Moment hierarchy for the spin-1/2 XY model on the J₁–J₂ diamond lattice, J = (1, 0.3)

Spins 1/2 with Pauli matrices X, Y, Z sit on the infinite J₁–J₂ diamond lattice. Its 3D cell has two sites (A1, A2), and A2(1,0,0) is A2 shifted by (1,0,0) cells. Each cell's 16 bonds form two symmetry classes:
class 1, J₁ = 1: A1–A2, A1–A2(1,0,0), A1–A2(0,1,0), A1–A2(0,0,−1) (first neighbours, making a connected net)
class 2, J₂ = 0.3: A1–A1(1,0,0), A1–A1(0,1,0), A1–A1(0,0,1), A1–A1(1,−1,0), A1–A1(1,0,1), A1–A1(0,1,1), A2–A2(1,0,0), A2–A2(0,1,0), A2–A2(0,0,1), A2–A2(1,−1,0), A2–A2(1,0,1), A2–A2(0,1,1) (second neighbours, making separate nets)
H = Σ J (XᵢXⱼ + YᵢYⱼ) counts each bond once. Bound the ground-state energy per site, e.

Bounds and proved ranges are rounded outwards (lower ends down, upper ends up). Gaps and percentages come from the printed numbers.

Let t₁, t₂ be the means of ⟨XX + YY⟩ over each class. Then e = 2t₁ + 1.8 t₂. Averaged over spin rotations about z, a bond has ⟨XX⟩ = ⟨YY⟩ = t/2. Squares give a first bound. Products are symmetrized, so that anticommuting strings cancel, and a string outside H is bounded by ±1.
Call A1 site 0 and A2, A2(1,0,0), A2(0,1,0), A2(0,0,−1), A1(1,0,0), A1(−1,0,0), A1(0,1,0), A1(0,−1,0), A1(0,0,1), A1(0,0,−1), A1(1,−1,0), A1(−1,1,0), A1(1,0,1), A1(−1,0,−1), A1(0,1,1), A1(0,−1,−1) sites 1 to 16, with T₁ = X₀X₁+X₀X₂+X₀X₃+X₀X₄+Y₀Y₁+Y₀Y₂+Y₀Y₃+Y₀Y₄ and T₂ = X₀X₅+X₀X₆+X₀X₇+X₀X₈+X₀X₉+X₀X₁₀+X₀X₁₁+X₀X₁₂+X₀X₁₃+X₀X₁₄+X₀X₁₅+X₀X₁₆+Y₀Y₅+Y₀Y₆+Y₀Y₇+Y₀Y₈+Y₀Y₉+Y₀Y₁₀+Y₀Y₁₁+Y₀Y₁₂+Y₀Y₁₃+Y₀Y₁₄+Y₀Y₁₅+Y₀Y₁₆. For V = 1.9 + T₁,
  0 ≤ V² = 3.61 + 3.8 T₁ + T₁².
On average T₁ = 4t₁ and T₁² ≤ 16 + 12t₂, so 15.2 t₁ + 12t₂ ≥ −19.61.
Multiplying by 5/38 gives e ≥ −2.58027 + R, with the remainder R = 0.22106 t₂ (rounded away from zero). Since t₂ ≥ −2, R ≥ −0.44212. So e ≥ −3.0224.

Any state bounds e from above. These repeat a unit along the given cell vectors, perhaps with commuting or disjoint gates on top, so that interval arithmetic can evaluate them on the infinite lattice.
optimized unit | repeated by | e ≤
22 unentangled spins | (2,−1,−1) (1,2,1) (1,0,2) | −1.0166
ten spins with 80 commuting gates exp(−iθSᶻSᶻ), one a bond, in local axes | (1,0,0) (1,−2,1) (0,1,2) | −1.2259
one 16-site cluster | (2,0,0) (1,0,2) (1,−2,0) | −1.2082
one 16-site cluster joined by two 4-site, two 3-site and one 2-site gate | (2,0,0) (1,0,2) (1,−2,0) | −1.2811

The matrix ⟨P†Q⟩ over any list of operators is positive semidefinite in every state. A ground state averaged over symmetries keeps its energy, so entries can be equated under translations and 48 point operations, and many vanish or coincide by spin symmetries and time reversal. Optimizing over the remaining entries, or moments, is a semidefinite program, whose dual certificate is verified in interval arithmetic. The list is centred on A1, with 1 included, and reach is the sum of an operator's sites' distances from the centre, in bonds. For example, with A1, A2, A1(1,0,0), A2(1,0,0) as sites 0 to 3, the matrix's real part includes
P \ Q | X₀ | X₁ | X₂ | iZ₀Y₂ | iZ₀Y₃
X₀ | 1 | (1/2)t₁ | (1/2)t₂ | (1/2)t₂ | (1/2)t₁
X₁ | (1/2)t₁ | 1 | ⟨X₁X₂⟩ | 0 | 0
X₂ | (1/2)t₂ | ⟨X₁X₂⟩ | 1 | −⟨Z₀Z₂⟩ | 0
iZ₀Y₂ | (1/2)t₂ | 0 | −⟨Z₀Z₂⟩ | 1 | (1/2)t₁
iZ₀Y₃ | (1/2)t₁ | 0 | 0 | (1/2)t₁ | 1

rung | operators added (how many) | moments | e ≥ | relative gap to −1.2811 | uncertified t₁, t₂ | seconds
1 | X, Y, Z to reach 1 (51); H's own bond strings to reach 1 (32) | 14 | −1.7580 | 37% | −0.69, −0.21 | <0.1
2 | X, Y, Z to reach 2 (249); H's own bond strings to reach 2 (116) | 167 | −1.7580 | 37% | −0.69, −0.21 | 0.2
3 | other Pauli strings on bonds to reach 2 (406) | 534 | −1.5482 | 21% | −0.71, −0.07 | 1
4 | X, Y, Z to reach 3 (717) | 634 | −1.5254 | 19% | −0.70, −0.07 | 5

Starting from rung 3's −1.5482, each group of operators is either dropped or extended by one shell:
operators | e ≥ if dropped | next reach (how many) | moments | e ≥ if extended
X, Y, Z | −1.7089 | 3 (717) | 634 | −1.5254
H's own bond strings | −1.5482 | not run | – | –
other Pauli strings on bonds | −1.7580 | not run | – | –
Dropping other Pauli strings on bonds costs most, 0.2098 or 79% of that rung's gap.

Rung 4 raises the −3.0224 worked out above to −1.5254, with a separate certificate that isn't printed. So −1.5254 ≤ e ≤ −1.2811, which is 0.2645 to 0.5088 below the unentangled state's −1.0166. Minimizing and maximizing a mean under rung 3 and e ≤ −1.2811 bounds it too.
symmetry-averaged mean | rung 4, uncertified | best trial state | proved range
t₁ | −0.699 | −0.652 | −0.944 to −0.288
t₂ | −0.071 | 0.012 | −0.392 to 0.337
XX on A1–A2(1,1,0) (2 steps) | 0.112 | not run | −0.132 to 0.335
XX on A1–A1(1,1,1) (2 steps) | −0.059 | not run | −0.662 to 0.626
XX on A1–A2(1,1,−1) (3 steps) | 0.015 | not run | −0.784 to 0.748
XX on A1–A2(1,−1,1) (3 steps) | −0.060 | not run | −0.439 to 0.423

At other values of J₂, rung 3 and a state with commuting gates, its repeating unit and angles chosen afresh for each row, give these bounds, beside the rung's uncertified means:
J₂ | e ≥ | e ≤ | relative gap | t₁ | t₂ | XX on A1–A2(1,1,0)
−0.3 | −3.9887 | −3.9134 | 1.9% | −1.09 | 1.01 | −0.49
−0.1 | −2.7980 | −2.7351 | 2.3% | −1.11 | 0.97 | −0.48
0.1 | −1.7271 | −1.6333 | 5.7% | −1.07 | 0.69 | −0.31
0.5 | −1.8022 | −1.4196 | 27% | −0.43 | −0.31 | 0.14
0.7 | −2.2240 | −1.7280 | 29% | −0.32 | −0.38 | 0.12
1.1 | −3.1867 | −2.5575 | 25% | −0.21 | −0.42 | 0.09